Rydberg blockade on a 10-site patch of the maple-leaf lattice, at detuning Δ = 2

10 atoms sit on a triangular grid of spacing 1 (dots are empty):
   1   2   .   .
 3   4   5   6
   .   .   7   8
 .   .   9  10
A radius of 1.3 blockades 16 pairs: 1–2, 1–3, 1–4, 2–4, 2–5, 3–4, 4–5, 5–6, 5–7, 6–7, 6–8, 7–8, 7–9, 7–10, 8–10, 9–10. No such pair may be doubly excited. In units of half the Rabi frequency, H = −Σ σˣᵢ − Δk on the allowed configurations, where k counts excited atoms and Δ = 2. Bound the lowest energy E₀.

Bounds, including those on Hψ/ψ, ⟨k⟩ and the cliques' levels, are rounded outwards (lower ones down, upper ones up). Widths come from the printed bounds.

Keeping the blockade only inside the cliques {1,3,4}, {2,5}, {6,8}, {7,9,10} enlarges the space, which can only lower the energy. Each clique is then a superatom whose drive grows as √size, with lowest level −(2 + √(4 + 4×3))/2 = −3 and −(2 + √(4 + 4×2))/2 > −2.733, so E₀ ≥ −2×3 − 2×2.733 = −11.466.

Off-diagonal elements are ≤ 0, so E₀ ≥ min Hψ/ψ for any ψ > 0 (Barta). The N(k) configurations with k excitations leave at most F(k) atoms free to be excited. Take ψ = 1.15ᵏ. Then Hψ/ψ (last column) is lowest for an excited set that leaves the most free:
k | N | such a set | its free atoms | F | −k/1.15 − 2k − 1.15F ≥
0 | 1 | {} | {1…10} | 10 | −11.5
1 | 10 | {3} | {2,5…10} | 7 | −10.92
2 | 29 | {2,3} | {6…10} | 5 | −11.49
3 | 24 | {2,3,6} | {9,10} | 2 | −10.91
4 | 5 | {1,5,8,9} | {} | 0 | −11.48
So this ψ gives E₀ ≥ −11.50. From above, ψ = 1.9ᵏ weights the rows by N×3.61ᵏ ≈ 1, 36.1, 378, 1129, 849. The unrounded weights give ⟨k⟩ ≥ 3.165, so E₀ ≤ −(2 + 2/1.9)⟨k⟩ ≤ −9.66.

Now let ψ be any function of k. Barta gives E₀ ≥ −11.21 if every ratio r(k) = ψ(k+1)/ψ(k) has F(k)r(k) ≤ 11.21 − 2k − k/r(k−1). Rounding each down:
  r(0) = 11.21/10 → 1.121
  r(1) = (11.21 − 2 − 1/1.121)/7 → 1.188
  r(2) = (11.21 − 4 − 2/1.188)/5 → 1.105
  r(3) = (11.21 − 6 − 3/1.105)/2 → 1.247
and finally 11.21 − 8 − 4/1.247 ≈ 0.0023 ≥ 0. This is a tridiagonal eigenproblem with squared off-diagonals (k+1)F(k) = 10, 14, 15, 8. Rayleigh's upper bound replaces F(k) by its mean (k+1)N(k+1)/N(k), giving 10, 2²×29/10 ≈ 11.6, 3²×24/29 ≈ 7.45, 4²×5/24 ≈ 3.33.

Or each excited atom brings its own factor:
atoms | neighbours | factor | true occupation ≈
3 | 3: {1,4} | 1.31 | 0.73
9 | 9: {7,10} | 1.31 | 0.73
1 | 1: {2,3,4} | 1.31 | 0.08
2 | 2: {1,4,5} | 1.31 | 0.52
6 | 6: {5,7,8} | 1.31 | 0.28
8 | 8: {6,7,10} | 1.31 | 0.51
10 | 10: {7,8,9} | 1.31 | 0.09
4 | 4: {1,2,3,5} | 0.28 | 0.005
5 | 5: {2,4,6,7} | 1.31 | 0.26
7 | 7: {5,6,8,9,10} | 0.28 | 0.003
Of the 69 configurations, none is worse than the first of these three:
  {4,7} excited, none free: −4 − 2/0.28 ≥ −11.143
  {4,8,9} excited, none free: −6 − 1/0.28 − 2/1.31 ≥ −11.099
  {4,6,10} excited, none free: −6 − 1/0.28 − 2/1.31 ≥ −11.099
So E₀ ≥ −11.143, against −11.50 with one factor.

Barta's and Rayleigh's bounds, each optimized separately, with parameters counted after symmetry and widths relative to the 2.2982 that driving provably gains below −8:
  ψ(k), from the two tridiagonal eigenvalues (4 parameters): [−11.2085, −9.7519], 63%
  a factor per excited atom (10 parameters): [−11.0521, −10.2228], 36%
  × a function of k (13 parameters): [−10.8916, −10.2285], 29%
  × a factor per free atom (21 parameters): [−10.3829, −10.2890], 4.1%
  × pair factors at distance 2 in the blockade graph (27 parameters): [−10.3671, −10.2921], 3.3%
  eigenvector (all 69 configurations): [−10.2983, −10.2982]

Eigenvectors also give E₀ ≥ −9.5125 at Δ = 1.75 and −11.1141 at 2.25. By concavity in Δ, the ground state's ⟨k⟩ lies between 4(10.2982 − 9.5125) = 3.1428 and 4(11.1141 − 10.2982) = 3.2636. So a measurement finds one of the 5 maximum independent sets with probability ≥ ⟨k⟩ − 3 ≥ 0.1428 (numerically 0.42).